Excited levels of a power-law potential, bounded by tangent power laws

In the continuum in three dimensions, H = −∇² + V(r) (ħ = 1, mass ½), with V(r) = r^(1/3). A level (n,ℓ) has n radial nodes and angular momentum ℓ. Bound (0,5), (1,4), (2,2), (0,6), (2,3), (4,0), (1,5), (6,0) and (0,12), with errors relative to each level's kinetic energy.

Bounds are rounded outwards (lower ones down, upper ones up). Errors and gaps come from the printed numbers.

Here V′ = 1/(3r^(2/3)) is positive, and V″ = −2/(9r^(5/3)). If V is a convex function of h(r), each tangent c + a h lies below V and bounds every level from below, by min–max. Concavity gives upper bounds. Any contact radius t is valid. The tables round the best t, and give the tangent's a and c, the level in the potential a h, and the bound that results. Errors are measured from the middle of the node count's intervals, in the last table.

For h = −1/r, rV″ + 2V′ = 4/(9r^(2/3)) is positive, so V is convex in h. Then a = t^(4/3)/3 and c = 4t^(1/3)/3. The Coulomb levels give E ≥ c − 0.25a²/N², with N = n + ℓ + 1. This is best where t³V′ = t^(7/3)/3 equals 2N².
level | N | t | a | c | level of a h | lower | error
(0,5) | 6 | 10 | 7.181 | 2.8726 | −0.3581 | 2.514 | 8.7%
(1,4) | 6 | 10 | 7.181 | 2.8726 | −0.3581 | 2.514 | 25%
(2,2) | 5 | 8.6 | 5.873 | 2.7317 | −0.3449 | 2.386 | 49%
(0,6) | 7 | 11.4 | 8.5523 | 3.0008 | −0.3732 | 2.627 | 7.6%
(2,3) | 6 | 10 | 7.181 | 2.8726 | −0.3581 | 2.514 | 41%
(4,0) | 5 | 8.6 | 5.873 | 2.7317 | −0.3449 | 2.386 | 84%
(1,5) | 7 | 11.4 | 8.5523 | 3.0008 | −0.3732 | 2.627 | 22%
(6,0) | 7 | 11.4 | 8.5523 | 3.0008 | −0.3732 | 2.627 | 86%
(0,12) | 13 | 19.4 | 17.376 | 3.5827 | −0.4466 | 3.136 | 4.0%

For h = r², rV″ − V′ = −5/(9r^(2/3)) is negative, so V is concave in h. Then a = 1/(6t^(5/3)) and c = 5t^(1/3)/6. The oscillator gives E ≤ c + M√a, with M = 4n + 2ℓ + 3. This is best where t³V′ = t^(7/3)/3 equals 0.5M².
level | M | t | a | c | level of a h | upper | error
(0,5) | 13 | 10.7 | 0.003208 | 1.8363 | 0.7363 | 2.573 | 7.5%
(1,4) | 15 | 12.1 | 0.002613 | 1.9131 | 0.7668 | 2.680 | 19%
(2,2) | 15 | 12.1 | 0.002613 | 1.9131 | 0.7668 | 2.680 | 31%
(0,6) | 15 | 12.1 | 0.002613 | 1.9131 | 0.7668 | 2.680 | 6.4%
(2,3) | 17 | 13.5 | 0.0021775 | 1.9843 | 0.7933 | 2.778 | 28%
(4,0) | 19 | 14.8 | 0.001868 | 2.0460 | 0.8212 | 2.868 | 41%
(1,5) | 17 | 13.5 | 0.0021775 | 1.9843 | 0.7933 | 2.778 | 17%
(6,0) | 27 | 20 | 0.001131 | 2.26201 | 0.90802 | 3.171 | 41%
(0,12) | 27 | 20 | 0.001131 | 2.26201 | 0.90802 | 3.171 | 3.7%

For h = ln r, rV″ + V′ = 1/(9r^(2/3)) is positive, so V is convex in h. Then a = t^(1/3)/3 and c = t^(1/3) (1 − ln(t)/3). By scaling, E ≥ c + a[ε − ½ ln a], where ε is a node-count bound for −∇² + ln r.
level | ε | t | a | c | level of a h | lower | error
(0,5) | 2.6726 | 10.3 | 0.725256 | 0.48437 | 2.05481 | 2.5391 | 1.8%
(1,4) | 2.7415 | 10.9 | 0.73907 | 0.4517 | 2.1379 | 2.589 | 5.3%
(2,2) | 2.6624 | 10.2 | 0.72290 | 0.4898 | 2.0419 | 2.531 | 9.4%
(0,6) | 2.8219 | 11.7 | 0.7567296 | 0.40895 | 2.24088 | 2.6498 | 1.6%
(2,3) | 2.8104 | 11.6 | 0.75457 | 0.4143 | 2.2269 | 2.641 | 8.0%
(4,0) | 2.8299 | 11.8 | 0.75888 | 0.4036 | 2.2522 | 2.655 | 14%
(1,5) | 2.8809 | 12.3 | 0.76945 | 0.3773 | 2.3175 | 2.694 | 4.7%
(6,0) | 3.1791 | 15.9 | 0.83819 | 0.1959 | 2.7387 | 2.934 | 14%
(0,12) | 3.4274 | 19.7 | 0.900259 | 0.01745 | 3.13284 | 3.1502 | 0.88%

For h = √r, rV″ + V′/2 = −1/(18r^(2/3)) is negative, so V is concave in h. Then a = 2/(3t^(1/6)) and c = t^(1/3)/3. By scaling, E ≤ c + ε a^(4/5), where ε is a node-count bound for −∇² + √r.
level | ε | t | a | c | level of a h | upper | error
(0,5) | 3.4425 | 10.4 | 0.451235 | 0.72760 | 1.82136 | 2.5490 | 0.88%
(1,4) | 3.5728 | 11.3 | 0.445037 | 0.74801 | 1.86950 | 2.6176 | 2.4%
(2,2) | 3.5025 | 10.8 | 0.44841 | 0.7368 | 1.8438 | 2.581 | 4.2%
(0,6) | 3.6516 | 11.8 | 0.441837 | 0.75888 | 1.89973 | 2.6587 | 0.77%
(2,3) | 3.7028 | 12.2 | 0.43939 | 0.7674 | 1.9178 | 2.686 | 3.8%
(4,0) | 3.7934 | 12.8 | 0.43589 | 0.7797 | 1.9522 | 2.732 | 5.9%
(1,5) | 3.7705 | 12.7 | 0.436457 | 0.77770 | 1.94246 | 2.7202 | 2.1%
(6,0) | 4.3647 | 17.3 | 0.41454 | 0.8621 | 2.1578 | 3.020 | 6.0%
(0,12) | 4.6426 | 19.8 | 0.405320 | 0.90178 | 2.25424 | 3.1561 | 0.43%

A validated node count gives the true levels. They are shown with the gap between the best bounds above and the uncertified kinetic energy and mean radius:
level | E between | envelope gap | ⟨T⟩ | ⟨r⟩
(0,5) | 2.54581 and 2.54582 | 2.7% | 0.364 | 10.6
(1,4) | 2.60872 and 2.60873 | 7.7% | 0.373 | 11.7
(2,2) | 2.5655 and 2.5656 | 14% | 0.367 | 11.4
(0,6) | 2.65579 and 2.65580 | 2.3% | 0.379 | 12.0
(2,3) | 2.6714 and 2.6715 | 12% | 0.382 | 12.8
(4,0) | 2.7091 and 2.7092 | 20% | 0.387 | 13.8
(1,5) | 2.71216 and 2.71217 | 6.8% | 0.387 | 13.1
(6,0) | 2.9944 and 2.9945 | 20% | 0.428 | 18.6
(0,12) | 3.15416 and 3.15417 | 1.3% | 0.451 | 19.9

Of the eight steps between these levels in order of energy, the envelopes prove (2,2) < (1,4), (1,4) < (0,6), (1,5) < (6,0) and (6,0) < (0,12). Convexity in −1/r itself (Baumgartner–Grosse–Martin) puts (1,4) above (0,5), (2,3) above (1,4) and (1,5) above (0,6), in fact by 0.063, 0.063 and 0.056. Concavity in r² puts (2,2) below (1,4), (1,4) below (0,6) and (2,3) below (1,5), in fact by 0.043, 0.047 and 0.041.